Weighted clusters for the transverse-field Ising ferromagnet on the pendant-spin NbO net, J = (−1, −1), h = 1.5

Spins 1/2 with Pauli matrices X, Y, Z sit on the infinite NbO net with one extra site hanging from every site. Its 3D cell has six sites (A1 to A3, B1 to B3), and A2(−1,−1,0) is A2 shifted by (−1,−1,0) cells. Each cell's nine bonds form two symmetry classes:
class 1, J₁ = −1: A1–A2, A1–A2(−1,−1,0), A1–A3(−1,0,0), A1–A3(0,0,1), A2–A3, A2–A3(0,1,1) (making a connected net)
class 2, J₂ = −1: A1–B1, A2–B2, A3–B3 (to the pendant sites, making dimers)
H = Σ J ZᵢZⱼ − h Σ Xᵢ counts each bond once, with h = 1.5. Bound the ground-state energy per site, e.

Bounds are rounded outwards (lower ones down, upper ones up), and a tiny safety margin can shift even round values. Gaps and percentages come from the printed numbers.

Let z₁, z₂ be the means of ⟨ZZ⟩ over each class and x(A), x(B) those of ⟨X⟩ over each letter's sites. Then e = −z₁ − 0.5 z₂ − 0.75 x(A) − 0.75 x(B). A site's X term anticommutes with its half of its bonds, of norm 2.5 at an A site and 0.5 at a B site. Their squares add, so e ≥ −(1/2)√(1.5² + 2.5²) − (1/2)√(1.5² + 0.5²) ≥ −2.2484.

Any state bounds e from above. These repeat a unit along the given cell vectors, perhaps with commuting or disjoint gates on top, so that interval arithmetic can evaluate them on the infinite lattice.
optimized unit | repeated by | e ≤
six unentangled spins | (1,0,0) (0,1,0) (0,0,1) | −2.0247
six spins with 9 commuting gates exp(−iθSᶻSᶻ), one a bond, in local axes | (1,0,0) (0,1,0) (0,0,1) | −2.0294
two 12-site clusters | (1,1,2) (1,−1,0) (0,1,−1) | −2.0290
two 12-site clusters joined by four 4-site gates | (1,1,2) (1,−1,0) (0,1,−1) | −2.0294

For Anderson's cluster bound, spread one cell's total couplings, −6 for z₁, −3 for z₂, −4.5 for x(A) and −4.5 for x(B), over the matching terms in a cluster, to make an operator W. Averaged over its symmetry copies, ⟨W⟩ = 6e in the ground state, so e ≥ λ/6 for its lowest eigenvalue λ. The weights can be tuned, and other terms added with weights that cancel over equivalent places, since neither changes that average. These are six of 39 clusters tried with tuned weights, each the best trade-off of bound and simplicity in its size range, except III, picked as a weaker contrast:
I, A1 with four of its five neighbours: A1, A2(−1,−1,0), A3(−1,0,0), A3(0,0,1), B1
II, A1 with its five neighbours: A1, B1, A2, A3(−1,0,0), A3(0,0,1), A2(−1,−1,0)
III, a class-1 bond with two of its eight neighbours and two further sites: A1, A2, A1(1,1,0), A2(−1,−1,0), B1(1,1,0), B2(−1,−1,0)
IV, a class-1 bond with six of its eight neighbours: A1, A2, B1, B2, A3, A3(−1,0,0), A3(0,0,1), A3(0,1,1)
V, a class-1 bond with its eight neighbours: A1, A2, B1, B2, A1(1,1,0), A2(−1,−1,0), A3, A3(−1,0,0), A3(0,0,1), A3(0,1,1)
VI, A1 with its five neighbours and eight further sites: A1, B1, A2, A3(−1,0,0), A3(0,0,1), A2(−1,−1,0), A3, A2(−1,0,0), A2(0,−1,0), A2(0,0,1), A3(−1,−1,0), A3(−1,0,1), A3(0,1,1), A2(−1,−1,−1)

The table has certified lower bounds on e, with the number of free weights in brackets. The gap is from a row's best bound to the best trial state's energy, relative to that energy's magnitude, 2.0294.
cluster | sites | bonds by class | equal weights | tuned weights | added pair terms | added three-site terms | gap | seconds
I | 5 | 3+1 | −2.0855 | −2.0451 (3) | −2.0451 (8) | −2.0451 (19) | 0.77% | 0.1
II | 6 | 4+1 | −2.0886 | −2.0375 (1) | none free | none free | 0.40% | 0.3
III | 6 | 3+2 | −2.0619 | −2.0544 (2) | −2.0533 (4) | −2.0533 (6) | 1.2% | 1
IV | 8 | 5+2 | −2.0767 | −2.0344 (2) | −2.0333 (7) | −2.0331 (18) | 0.18% | 0.9
V | 10 | 7+2 | −2.0872 | −2.0323 (4) | −2.0303 (20) | −2.0302 (78) | 0.039% | 10
VI | 14 | 12+1 | −2.0841 | −2.0338 (3) | −2.0307 (14) | not run | 0.064% | 33
On V, tuned weights close 95% of the gap from −2.0872, added pair terms 3.5% and added three-site terms 0.17%. The 5 sites of I beat the 6 of III by 0.0082.

Number the sites of II from 1 to 6. Each row's terms share its weight evenly.
for | terms | equal weight | mean in a ground state of that W | tuned weight
z₁ | 1–3, 1–4, 1–5, 1–6 | −6 | 0.817 | −6
z₂ | 1–2 | −3 | 0.542 | −3
x(A) | 1 | −0.9 | 0.221 | −2.6
x(A) | 3, 4, 5, 6 | −3.6 | 0.564 | −1.9
x(B) | 2 | −4.5 | 0.839 | −4.5
Equal weights let x(A) be 0.221 on site 1 but 0.564 on the equivalent site 3. Tuning gives these two terms the weights −2.6 and −0.48, and both means become 0.383 in a mixture of the tuned W's lowest states. With these rounded weights, interval Cholesky factorization proves W ≥ −12.2246, so e ≥ −2.0375.

The best lower bound is the table's entry for V with added three-site terms, whose certificate isn't printed. So −2.0302 ≤ e ≤ −2.0294. Quantum Monte Carlo on 1296 sites at temperature 1/10 gives an uncertified −2.0294 ± 0.0004.

Retuning cluster V, without added terms, at other values of h gives these bounds, beside its uncertified means:
h | e ≥ | z₁ | z₂ | x(A) | x(B)
0 | −1.5001 | 1.00 | 1.00 | 0.00 | 0.00
0.5 | −1.5720 | 0.99 | 0.89 | 0.10 | 0.45
1 | −1.7623 | 0.95 | 0.68 | 0.22 | 0.72
2 | −2.3629 | 0.74 | 0.38 | 0.52 | 0.92
2.5 | −2.7500 | 0.54 | 0.28 | 0.70 | 0.96
3.5 | −3.6445 | 0.27 | 0.17 | 0.89 | 0.98
Used as a trial state at another h, the original ground state has energy e + (−0.5 x(A) − 0.5 x(B))(h − 1.5), which can't be below that row's bound. Since e ≤ −2.0294, h = 2 gives 0.5 x(A) + 0.5 x(B) ≤ (−2.3629 + 2.0294)/(−0.5) ≤ 0.667 and h = 1 gives 0.5 x(A) + 0.5 x(B) ≥ (−1.7623 + 2.0294)/0.5 ≥ 0.534.